Bounds from closed walks for the Hubbard model on a branched chain with five sites per cell at n = 1

Spin-½ electrons move on an infinite one-dimensional lattice with sites A, B, C, D and E in each cell. Each cell's bonds, with the far end's cell offset in brackets, are of three types:
  α: A–D, B–E
  β: B–C, C–D(1)
  γ: B–D
Coordination numbers are 1 for A and E, 3 for B and D, and 2 for C.

  H = −Σ_bonds t T_ij + Σ_sites U d_i,

with T_ij = Σ_σ (c†_iσ c_jσ + h.c.), n_i = n_i↑ + n_i↓ and d_i = n_i↑ n_i↓. Here t = 1 and U = 3. There is n = 1 electron per site, and e is the ground-state energy per site. What do closed walks prove about e and ⟨d⟩?

Bounds are rounded outwards (lower ones down, upper ones up). Gaps come from the printed bounds, as does the percentage after “at least”, which is rounded down.

The Langer–Mattis bound. The lattice is bipartite, so averaging over particle–hole conjugation makes every ⟨n_iσ⟩ = ½. Then b_iσ = (2n_i,−σ − 1)c_iσ has {b, b†} = 1 and ⟨{c, b†}⟩ = 0, so c and b obey Pauli's principle as two orbitals would. Since d = (c†b + b†c)/4 + n_σ/2, H is quadratic in them apart from U/4 per site, and a level ε of the hopping matrix gives the block [[ε, 0.375], [0.375, 0]] for each spin. Filling the negative levels gives
  e ≥ 0.75 − avg √(ε² + 0.5625),
where avg is the mean over that matrix's spectrum. The Fermi sea in a staggered magnetic field ±Δ has ⟨d_i⟩ = ¼ − m_i², m_i being its staggered shift of ⟨n_i↑⟩. With |U|m² ≥ 2Δm − Δ²/|U|,
  e ≤ 0.75 + Δ²/3 − avg √(ε² + Δ²).

At wave number k the levels solve ε⁵ − 5ε³ + (2 cos k)ε² + 3ε = 0. Let w count the walks of j steps to each site. Then Σw², averaged over the start, is M_2j = avg ε^2j.
  From A (and likewise E), by j:
    1: 1 on D. Σw² = 1.
    2: 1 on C(−1), A, B. Σw² = 3.
    3: 3 on D; 1 on B(−1), C, E. Σw² = 12.
    4: 5 on B; 4 on C(−1); 3 on A; 1 on D(−1), E(−1), D(1). Σw² = 53.
    5: 12 on D; 6 on B(−1), C; 5 on E; 1 on C(−2), A(−1), A(1), B(1). Σw² = 245.
    6: 23 on B; 18 on C(−1); 12 on A; 8 on D(−1), D(1); 6 on E(−1); 1 on B(−2), C(1), E(1). Σw² = 1164.
  From B (and likewise D), by j:
    1: 1 on C, D, E. Σw² = 3.
    2: 3 on B; 1 on C(−1), A, D(1). Σw² = 12.
    3: 5 on D; 4 on C; 3 on E; 1 on B(−1), A(1), B(1). Σw² = 53.
    4: 12 on B; 6 on C(−1), D(1); 5 on A; 1 on D(−1), E(−1), C(1), E(1). Σw² = 245.
    5: 23 on D; 18 on C; 12 on E; 8 on B(−1), B(1); 6 on A(1); 1 on C(−2), A(−1), D(2). Σw² = 1164.
    6: 53 on B; 32 on D(1); 31 on C(−1); 23 on A; 10 on D(−1); 9 on C(1); 8 on E(−1), E(1); 1 on B(−2), A(2), B(2). Σw² = 5635.
  From C, by j:
    1: 1 on B, D(1). Σw² = 2.
    2: 2 on C; 1 on D, E, A(1), B(1). Σw² = 8.
    3: 4 on B, D(1); 1 on C(−1), A, C(1), E(1). Σw² = 36.
    4: 8 on C; 6 on D, B(1); 4 on E, A(1); 1 on B(−1), D(2). Σw² = 170.
    5: 18 on B, D(1); 7 on C(−1), C(1); 6 on A, E(1); 1 on D(−1), E(−1), A(2), B(2). Σw² = 822.
    6: 36 on C; 31 on D, B(1); 18 on E, A(1); 9 on B(−1), D(2); 1 on C(−2), A(−1), C(2), E(2). Σw² = 4032.
So M_2 = (2 × 1 + 2 × 3 + 2)/5 = 2, M_4 = (2 × 3 + 2 × 12 + 8)/5 = 7.6, M_6 = (2 × 12 + 2 × 53 + 36)/5 = 33.2, M_8 = (2 × 53 + 2 × 245 + 170)/5 = 153.2, M_10 = 728 and M_12 = 3526.

In x = ε², the square root has negative even derivatives and positive odd ones. So Gauss's quadrature overestimates its mean, and Radau's, with an extra node at x = 0, underestimates it.
  One Gauss node, at M_2: e ≥ 0.75 − √(2 + 0.5625) ≥ −0.8508.
  One Radau node, at M_4/M_2 = 3.8 with weight M_2²/M_4 = 10/19, and Δ = 1.1: 0.75 + 121/300 − (9/19) × 1.1 − (10/19)√(3.8 + 1.21) gives e ≤ −0.5457.
More nodes are zeros of the orthogonal polynomials P_(j+1) = εP_j − a_j P_(j−1), with a_j = 2, 1.8, 1.2, 34/27, 2575/1836, 53121/35020. Each sum is of weight × square root, and its bound is certified from unrounded values.
  Gauss, to M_6: 5x² − 25x + 12 = 0 at 0.53786 and 4.46214; 0.62741 × 1.04898 + 0.37259 × 2.24157 ≈ 1.49333, so e ≥ −0.7434.
  Radau, to M_8, Δ = 1.04: 27x² − 169x + 194 = 0 at 1.51427 and 4.74499; 0.31546 × 1.04000 + 0.38633 × 1.61117 + 0.29821 × 2.41383 ≈ 1.67035, so e ≤ −0.5598.
  Gauss, to M_10: 612x³ − 4689x² + 8689x − 2060 = 0 at 0.27699, 2.47521 and 4.90956; 0.48929 × 0.91624 + 0.26409 × 1.74290 + 0.24662 × 2.33924 ≈ 1.48549, so e ≥ −0.7355.
  Radau, to M_12, Δ = 1.03: 1030x³ − 9454x² + 24403x − 14693 = 0 at 0.86418, 3.27659 and 5.03787; 0.24103 × 1.03000 + 0.34756 × 1.38747 + 0.21177 × 2.08266 + 0.19964 × 2.46957 ≈ 1.66456, so e ≤ −0.5609.
Walks of 16 steps give −0.7340 ≤ e ≤ −0.5610, and of 24 or 32 steps give −0.7337 ≤ e ≤ −0.5610, in <0.1 s. By Radau's rule the lower formula is at most −0.7336.

Anderson's bound instead spreads one cell of H − μN over equivalent terms of an operator h on the sites C0 A1 B1 C1 D1 E1, numbered from 1, and takes its lowest level over all particle numbers. Sites are named by position, so B1 is site B of cell 1. The best weights, at μ = 1.5, round to
  h = −2(T_25 + T_36)/2 − 2(T_15 + T_34)/2 − T_35 + 6(d_2 + d_6)/2 + 6(d_3 + d_5)/2 + 3(d_1 + d_4)/2 − 3(n_2 + n_6)/2 − 3(n_3 + n_5)/2 − 1.5(n_1 + n_4)/2.
With 0, 1, 2, … electrons the lowest levels are about 0.00, −3.40, −6.30, −8.21, −9.84, −10.49, −11.085, −10.49, −9.84, −8.21, −6.30, −3.40, 0.00. The proved minimum gives e ≥ [−11.0849 + 1.5 × 5]/5 ≥ −0.7170.
Below, U varies, and the best bounds' gap is relative to |upper bound|.
U | Langer–Mattis | cluster | upper bound | gap
0.75 | −1.0282 | −1.0513 | −0.9885 | 4.0%
1.5 | −0.9120 | −0.9224 | −0.8208 | 11%
3 | −0.7337 | −0.7170 | −0.5610 | 28%
6 | −0.5117 | −0.4625 | −0.3176 | 46%
12 | −0.3047 | −0.2535 | −0.1645 | 54%
The cluster is better at U = 3, 6 and 12. At large U the two formulas tend to −4/|U| and −2/|U|.

At U = 3, a matrix-product state of bond dimension 100 improves the upper bound to −0.6470, so at least 49% of the gap between the two 32-step bounds lies on the upper side. Thus −0.7170 ≤ e ≤ −0.6470. The lower bound comes from the cluster, as worked above. Since e is concave in U with slope ⟨d⟩, the chord to U = 6 gives ⟨d⟩ ≥ (−0.4625 + 0.6470)/3 ≥ 0.061, and that to U = 0.75 gives ⟨d⟩ ≤ (−0.6470 + 1.0282)/2.25 ≤ 0.170. Uncertified, the lower formula's slope is 0.100, and the best trial state has 0.119.